A donor in a flat parabolic dot

The confinement has ω_x = 1 and ω_y = 2. In effective atomic units and without spin, H = ½p² + ½x² + 2y² − 1/r. Enclose E, the lowest level with odd parity under x → −x and even parity under y → −y, in the 2D continuum.

Bounds, including intermediate ones, are rounded outwards (lower ones down, upper ones up), and each ε up to which W ≥ 0 is proved is rounded down. Gaps and percentages come from the printed numbers.

Expanded, H = H₀ − 1/r with H₀ = ½p² + ½x² + 2y². Its normal modes have Ω = 1 along x, with one quantum of 1 for the odd parity; Ω = 2 along y. So its spectrum in the sector starts at E₀ = 2.5.

Dropping the harmonic terms leaves the Coulomb level n = 3/2, so E ≥ −2/9. Giving 0.185p² to the attraction puts its level n = 3/2 at −(2/9)/0.37. Then H₀ − 0.185p² starts at 2.5·√0.63 ≥ 1.984. Together, E ≥ 1.383. From above, the trial function r e^(−λr) with n, abs(m) = 3/2, 1 has ⟨H⟩ = 0.5λ² − (2/3)λ + 4.375/λ², and λ = 1.9 gives E ≤ 1.751.

To prove E ≥ ε, show that H − ε has no negative eigenvalue. For a share t of the kinetic energy, write H − ε = [t(p² + λ²)/2 − 1/r] + W. The bracket is diagonal in the Sturmians, which are Coulomb functions with the common exponent λ and ⟨1/r⟩ = 1. Its entries are tλn − 1, with n = radial nodes + |m| + ½, so only the first few are negative. If W ≥ 0, then W ≥ WP(PWP)⁻¹PW for any projector P (Aronszajn), and with P on a few Sturmians that leaves a finite matrix. For one function φ, with w = ⟨s, Wφ⟩ on each Sturmian s, the determinant changes sign, so that one negative eigenvalue is lifted, if ⟨φ, Wφ⟩ + Σw²/(tλn − 1) < 0. Sturmians left out of a table have w = 0.

Take t = 0.2356, λ = 2.5 and ε = 1.448. Then H₀ − 0.1178p² starts at 2.5·√0.7644 ≥ 2.1857. That is at least ε + tλ²/2 = 2.18425, so W ≥ 0. For the single Sturmian φ with n, abs(m) = 3/2, 1,
  Wφ = [2.8665/r − 4.573 + ½x² + 2y²]φ.
The table has each operator's element between s and φ at λ = 1. By scaling, w is their sum with the weights −4.573/2.5 = −1.8292, 0.5/2.5³ = 0.032 and 2/2.5³ = 0.128, plus 2.8665 for s = φ.
s (n, abs(m)) | overlap | x² | y² | w | tλn − 1 | w²/(tλn − 1)
3/2, 1 | 3/2 | 45/8 | 15/8 | 0.5427 | −0.1165 | −2.528
5/2, 1 | −√3/2 | −45√3/8 | −15√3/8 | 0.8567 | 0.4725 | 1.553
7/2, 1 | 0 | 45√6/16 | 15√6/16 | 0.5144 | 1.0615 | 0.2493
7/2, 3 | 0 | 21√10/16 | −21√10/16 | −0.3984 | 1.0615 | 0.1495
9/2, 1 | 0 | −9√10/16 | −3√10/16 | −0.1328 | 1.6505 | 0.01069
9/2, 3 | 0 | −3√70/16 | 3√70/16 | 0.1506 | 1.6505 | 0.01374
The last column and ⟨φ, Wφ⟩ = 0.5427 add up to −0.0091 < 0. That lifts the bracket's only negative entry, so E ≥ 1.448.

Now P takes all Sturmians with n ≤ N. The upper bound is Rayleigh–Ritz's in the same shells, with its own λ, and both are checked in interval arithmetic.
N | functions | λ | t | lower | upper | gap/binding | seconds, given λ
3/2 | 1 | 2.3 | 0.263 | 1.450 | 1.76 | 0.30 | 0.02
5/2 | 2 | 2 | 0.3103 | 1.455 | 1.60 | 0.14 | 0.02
7/2 | 4 | 2.6 | 0.2204 | 1.4624 | 1.494 | 0.030 | 0.02
11/2 | 9 | 3 | 0.1783 | 1.46340 | 1.4665 | 0.0030 | 0.03
15/2 | 16 | 3 | 0.1783 | 1.463772 | 1.46397 | 1.9e-4 | 0.04
21/2 | 30 | 5 | 0.07522 | 1.463803 | 1.4638181 | 1.5e-5 | 0.05
29/2 | 56 | 5 | 0.075 | 1.463815993 | 1.463816065 | 6.9e-8 | 0.03
The binding energy obeys 1.036183935 ≤ E₀ − E ≤ 1.036184007, and relative gaps use its lower end. The earlier lower bounds fall short of the best upper one by 163% (free atom), 7.8% (shared kinetic energy) and 1.5% (one-function projection).

Keeping only the lowest angular momenta, at N = 21/2 and the same λ, with t searched afresh:
max abs(m) | its weight in ψ at N = 29/2 (uncertified) | lower | upper
1 | 0.9758 | 1.4545 | 1.554
3 | 0.0235 | 1.46366 | 1.4680
5 | 6.1e-4 | 1.463782 | 1.46398
7 | 1.6e-5 | 1.463797 | 1.4638232

At N = 21/2 and λ = 5, a small t leaves more Sturmians with tλn < 1, and a large t makes W ≥ 0 fail sooner:
t | 1/(tλ) | W ≥ 0 is proved up to ε = | lower
0.008 | 25.0 | 2.389 | none found
0.02 | 10.0 | 2.224 | 1.46316
0.04 | 5.00 | 1.949 | 1.463743
0.07522 | 2.66 | 1.46388 | 1.463803
0.15 | 1.33 | 0.429 | 0.42

The best Ritz function's moments (uncertified), with the first trial's in brackets, are ⟨1/r⟩ ≈ 1.12 (1.27), ⟨x²⟩ ≈ 1.13 (1.04) and ⟨y²⟩ ≈ 0.223 (0.346).

Other levels, bounded the same way:
sector | level | lower | upper | level − E ≥ | ≤
even in x, even in y | 1 | −1.6431 | −1.6429 | −3.1070 | −3.1067
even in x, odd in y | 1 | 2.2822 | 2.2823 | 0.8183 | 0.8185
odd in x, odd in y | 1 | 3.6960 | 3.6961 | 2.2321 | 2.2323

Varying a factor on the confining frequencies:
factor | E₀ | binding at least | at most
0.3 | 0.75 | 0.6110 | 0.6111
0.7 | 1.75 | 0.8816 | 0.8817
1 | 2.5 | 1.0361 | 1.0362
1.4 | 3.5 | 1.2100 | 1.2101